The best shape of cluster for the Kondo lattice model on the square bilayer at n = 3/4

Spin-½ electrons move on an infinite two-dimensional lattice with sites A and B in each cell. Each site i also has a localized spin ½, labelled i′. Each cell's bonds, with the far end's cell offset in brackets, are of two types:
  α: A–A(1,0), B–B(1,0), A–A(0,1), B–B(0,1)
  β (between the layers): A–B
Each site has five bonds.

  H = −Σ_bonds t T_ij + Σ_sites J_K S_i·S_i′,

with T_ij = Σ_σ (c†_iσ c_jσ + h.c.), n_i = n_i↑ + n_i↓ and S_i the spin at i. Here t = 1 and J_K = −4. There are n = 3/4 electrons per site, or 3/2 per cell, and e is the ground-state energy per site.

Which of these clusters of five sites gives the highest lower bound on e? Sites are named by position, so B10 is site B of cell (1,0).
  (a) A00 A01 B01 A02 A11
  (b) A00 B00 A01 A11 B11
  (c) A00 B00 A01 A10 A11
  (d) A00 B00 A01 B01 A10

Bounds are rounded outwards (lower ones down, upper ones up). Gaps come from the printed numbers.

Averaging a ground state over the lattice's symmetries keeps its energy and gives equivalent terms equal means. All sites are equivalent. So if a cluster operator h has the same total coefficient, for each type of term, as one cell of H − μ Σ n_i, then 2e − 1.5μ = ⟨h⟩, which is at least the lowest level λ of h over all sectors of particle number and Sᶻ. Each bound has its own best μ, and a cluster's means refer to a mixture of the lowest states of h with the right density. A cell has four α bonds and one β bond, so with the sites numbered as listed, equal weights are:
cluster | bonds | shape | weight of a bond (α, β) | of a site
(a) | α 12 24 25, β 23 | star | 4/3, 1 | 2/5
(b) | α 13 34, β 12 45 | path | 2, 1/2 | 2/5
(c) | α 13 14 35 45, β 12 | 4-ring, one dangling site | 1, 1 | 2/5
(d) | α 13 15 24, β 12 34 | 4-ring, one dangling site | 4/3, 1/2 | 2/5

Upper bounds come from trial states. Uncorrelated sites, filled at random so as to minimize just the on-site terms, have energy −0.75. A Fermi sea among frozen local spins (hardly any net spin) gives e ≤ −1.9683. Separate strips holding 3/5 of the bonds, in matrix-product states of bond dimension 50, give e ≤ −1.6728. A gap is the distance from a lower bound to −1.9683, relative to the energy −0.75 + 1.9683 = 1.2183 gained over the uncorrelated sites.

Each bound is at its best μ. N lists the particle numbers in one optimal mixture, with uncertified probabilities.
cluster | equal weights | optimized weights | gap | N | seconds
(a) | −2.9426 | −2.7361 | 63% | 3 (0.25), 4 (0.75) | 8
(b) | −3.5819 | −3.3645 | 115% | 3 (0.25), 4 (0.75) | 2
(c) | −2.9759 | −2.8445 | 72% | 3 (0.25), 4 (0.75) | 2
(d) | −3.3637 | −3.1238 | 95% | 3 (0.25), 4 (0.75) | 8

Cluster (a) is best either way. More bonds do not settle it: (c) has 5, against 4 in (a). Reweighting helps (d) most, by 0.2399.

The weights of (b), at μ = −2.38, round to
  h = −4(T_13 + T_34)/2 − (T_12 + T_45)/2 − 3.97(S_1·S_1′ + S_4·S_4′)/2 − 0.29(S_2·S_2′ + S_5·S_5′)/2 − 3.74 S_3·S_3′ + 2.17(n_1 + n_4)/2 + 0.37(n_2 + n_5)/2 + 2.22 n_3.
With 0, 1, 2, … electrons the lowest levels are about 0.00, −1.98, −3.06, −3.160, −3.159, −2.94, −2.64, −1.63, 0.07, 4.20, 9.52. The proved minimum gives e ≥ [−3.1602 − 2.38 × 1.5]/2 = −3.3651. A separate certificate, not shown, has less rounded coefficients, and its own minimum over all particle numbers gives −3.3645.

The weights of (c), at μ = −1.18, round to
  h = −2.6(T_13 + T_14)/2 − 1.4(T_35 + T_45)/2 − T_12 − 4.45 S_1·S_1′ − 0.28 S_2·S_2′ − 2.44(S_3·S_3′ + S_4·S_4′)/2 − 0.83 S_5·S_5′ + 1.22 n_1 + 0.32 n_2 + 0.49(n_3 + n_4)/2 + 0.33 n_5.
The levels are about 0.00, −2.23, −3.73, −3.921, −3.919, −3.908, −3.41, −2.66, −1.69, 0.94, 4.72. The proved minimum gives e ≥ [−3.9207 − 1.18 × 1.5]/2 ≥ −2.8454. A separate certificate with less rounded coefficients gives −2.8445.

For (a), at μ = −0.88, h is the sum over rows of the coefficient times the average of the operators.
operators | equal share | mean at equal shares (uncertified) | optimized coefficient, rounded
S_i·S_i′, total −8:
  S_1·S_1′, S_4·S_4′, S_5·S_5′ | 3/5 | 0.12 | −0.02
  S_2·S_2′ | 1/5 | 0.06 | −7.98
  S_3·S_3′ | 1/5 | 0.19 | 0
n_i, total 1.76:
  n_1, n_4, n_5 | 3/5 | 0.64 | 0.01
  n_2 | 1/5 | 0.97 | 1.75
  n_3 | 1/5 | 0.87 | 0
The terms that leave no choice add −4(T_12 + T_24 + T_25)/3 − T_23.
The levels are about 0.00, −2.64, −4.154, −4.154, −4.153, −4.152, −4.150, −4.145, −4.140, −1.49, 3.52. The proved minimum gives e ≥ [−4.1543 − 0.88 × 1.5]/2 ≥ −2.7372. A separate certificate with less rounded coefficients gives −2.7361. Equal weights let ⟨n_2⟩ exceed ⟨n_1⟩ by 0.33, and the optimum brings both to about 0.75.

The gap 0.7678 of (a) splits among the terms of H by the difference of their uncertified means:
term | coefficient per site | mean in the bound | in the best trial state | part of the gap
T_ij on α bonds | −2 | 0.9556 | 0.6602 | 0.591
T_ij on β bonds | −0.5 | 0.7174 | 0.5000 | 0.109
S_i·S_i′ | −4 | 0.1165 | 0.0995 | 0.068

Two shapes can share H, each adding its own λ. Pairing (a) with (c) gains nothing at this precision. No other pair was tried.

Result: −2.7361 ≤ e ≤ −1.9683, a gap of 63%. The lower bound comes from the separate certificate for cluster (a).

With J_K set to zero, the optimized bounds become (a) −2.4367, (b) −3.1464, (c) −2.5191 and (d) −2.8674, so the lead is unchanged.